A particle in a polyiamond of 38 triangles

·· ·· ▲A ▼B ▲C ·· ▲D ▼E ▲F ·· ·· ··
·· ·· ▼G ▲H ▼I ▲J ▼K ▲L ▼M ▲N ·· ··
·· ·· ·· ▼O ▲P ▼Q ▲R ▼S ▲T ▼U ▲V ··
▼W ▲X ▼Y ▲Z ▼a ▲b ▼c ▲d ▼e ▲f ▼g ▲h
·· ·· ·· ·· ▲i ▼j ▲k ▼l ·· ·· ·· ··

These equilateral triangles of side 1 are joined along their common edges. Bound the lowest eigenvalue λ₁ of the continuum −∇² with hard walls. Which corners limit the accuracy?

Bounds are rounded outwards (lower ones down, upper ones up), and the tabulated levels μ are rounded down. Gaps come from the printed bounds.

The area is 19√3/2, so Faber–Krahn gives λ₁ ≥ 1.104. Along the three lattice directions, chord lengths ℓ are at most (6, 5, 5) in b and c; (6, 5, 4) in a and d; (5, 5, 4) in R. Each chord costs at least π²/ℓ², |∇ψ|² is 2/3 of the three squared derivatives' sum, and no triangle, listed or not, has a smaller Σ1/ℓ² than the first, so λ₁ ≥ (2π²/3)(1/36 + 1/25 + 1/25) ≥ 0.7091.

Crouzeix–Raviart functions are linear on each triangle and match only at edge midpoints. Their lowest level μ obeys μu = 16u − 4s, where s sums u over the other edges of an edge's two triangles. By Collatz–Wielandt, the largest s/u for any positive u on the 46 inner edges bounds μ from below:

edge | u | s | s/u ≤
AB | 5 | 7 + 10 = 17 | 3.400
AG | 7 | 5 + 20 = 25 | 3.572
BC | 10 | 5 + 29 = 34 | 3.400
CI | 29 | 10 + 37 + 59 = 106 | 3.656
DE | 15 | 42 + 12 = 54 | 3.600
DK | 42 | 15 + 69 + 70 = 154 | 3.667
EF | 12 | 15 + 29 = 44 | 3.667
FM | 29 | 12 + 60 + 34 = 106 | 3.656
GH | 20 | 7 + 37 + 28 = 72 | 3.600
HI | 37 | 29 + 20 + 28 + 59 = 136 | 3.676
HO | 28 | 20 + 37 + 45 = 102 | 3.643
IJ | 59 | 29 + 37 + 69 + 82 = 217 | 3.678
JK | 69 | 42 + 59 + 82 + 70 = 253 | 3.667
JQ | 82 | 59 + 69 + 77 + 96 = 301 | 3.671
KL | 70 | 42 + 69 + 60 + 86 = 257 | 3.672
LM | 60 | 29 + 70 + 86 + 34 = 219 | 3.650
LS | 86 | 70 + 60 + 99 + 85 = 314 | 3.652
MN | 34 | 29 + 60 + 34 = 123 | 3.618
NU | 34 | 34 + 59 + 30 = 123 | 3.618
OP | 45 | 28 + 77 + 60 = 165 | 3.667
PQ | 77 | 82 + 45 + 60 + 96 = 283 | 3.676
Pa | 60 | 45 + 77 + 36 + 61 = 219 | 3.650
QR | 96 | 82 + 77 + 99 + 95 = 353 | 3.678
RS | 99 | 86 + 96 + 95 + 85 = 362 | 3.657
Rc | 95 | 96 + 99 + 77 + 76 = 348 | 3.664
ST | 85 | 86 + 99 + 59 + 67 = 311 | 3.659
TU | 59 | 34 + 85 + 67 + 30 = 216 | 3.662
Te | 67 | 85 + 59 + 62 + 40 = 246 | 3.672
UV | 30 | 34 + 59 + 16 = 109 | 3.634
Vg | 16 | 30 + 18 + 10 = 58 | 3.625
WX | 2 | 4 | 2.000
XY | 4 | 2 + 11 = 13 | 3.250
YZ | 11 | 4 + 36 = 40 | 3.637
Za | 36 | 60 + 11 + 61 = 132 | 3.667
ab | 61 | 60 + 36 + 77 + 51 = 224 | 3.673
bc | 77 | 95 + 61 + 51 + 76 = 283 | 3.676
bj | 51 | 61 + 77 + 21 + 25 = 184 | 3.608
cd | 76 | 95 + 77 + 62 + 43 = 277 | 3.645
de | 62 | 67 + 76 + 43 + 40 = 226 | 3.646
dl | 43 | 76 + 62 + 19 = 157 | 3.652
ef | 40 | 67 + 62 + 18 = 147 | 3.675
fg | 18 | 16 + 40 + 10 = 66 | 3.667
gh | 10 | 16 + 18 = 34 | 3.400
ij | 21 | 51 + 25 = 76 | 3.620
jk | 25 | 51 + 21 + 19 = 91 | 3.640
kl | 19 | 43 + 25 = 68 | 3.579

So μ ≥ 16 − 4×217/59 = 76/59, from IJ. Liu's bound 1/λ₁ ≤ 1/μ + (0.1893h)² allows for what such functions miss on triangles of side h. With h = 1 it gives λ₁ ≥ 1.231. From above, take a continuous piecewise linear ψ with these values on the lattice with h = 1/2, where dots lie on the wall:

             ·   ·   ·       ·   ·   ·
           ·   1   1   ·   ·   3   3   ·
         ·   1   3   4   ·   7   9   6   ·
           ·   3   6   9  12  14  12   7   ·
             ·   5  10  15  18  18  14   7   ·
               ·   7  14  19  20  18  12   6   ·
 ·   ·   ·   ·   ·   9  15  18  18  14   9   4   ·
   ·   0   0   1   3   9  14  14  11   7   4   1   ·
     ·   ·   ·   ·   ·   7   9   7   ·   ·   ·   ·   ·
                   ·   2   4   4   ·
                 ·   ·   ·   ·   ·

With Σψ² = 5756 and Σψψ′ = 15527 over neighbouring pairs, λ₁ ≤ 32(17268 − 15527)/(17268 + 15527) ≤ 1.699. On finer meshes, the same two methods give:

h | edges | μ | lower | upper | gap/upper | time
1/2 | 206 | 1.485 | 1.465 | 1.687 | 13% | 20 ms
1/4 | 868 | 1.5358 | 1.530 | 1.612 | 5.1% | 30 ms
1/8 | 3560 | 1.556 | 1.554 | 1.587 | 2.1% | 80 ms
1/16 | 14416 | 1.5644 | 1.564 | 1.577 | 0.82% | 1.0 s (also bounding λ₂ to λ₅)

The finest mesh also proves λ₂ ≥ ρ = 3.6. For a normalized trial state u of energy Λ < ρ and a field σ with div σ = −Λu, let η² = ∫|σ − ∇u|². Lehmann–Goerisch gives 1/λ₁ ≤ 1/Λ + ρη²/(Λ²(ρ − Λ)).

degree | triangles | η² | lower | upper Λ | gap/upper | time
2 | 152 | 0.023 | 1.546 | 1.587 | 2.6% | 20 ms
4 | 152 | 0.0060 | 1.563 | 1.5741 | 0.71% | 30 ms
2 | 256, graded | 0.0031 | 1.5675 | 1.57303 | 0.35% | 20 ms
4 | 360, graded | 2.8×10⁻⁵ | 1.570299 | 1.5703495 | 0.0032% | 60 ms

At a corner of angle θ, ψ grows as r to the power 180°/θ. With degree 4 and no grading, the small triangles that touch singular corners hold these shares of η²:

corner shared by | angle | exponent | share
CDIJK | 300° | 3/5 | 45.9%
Zabij | 300° | 3/5 | 25.9%
OPYZa | 300° | 3/5 | 20.9%
defl | 240° | 3/4 | 6.8%
the other seven together | – | – | 0.1%

The rest of the mesh holds 0.4%.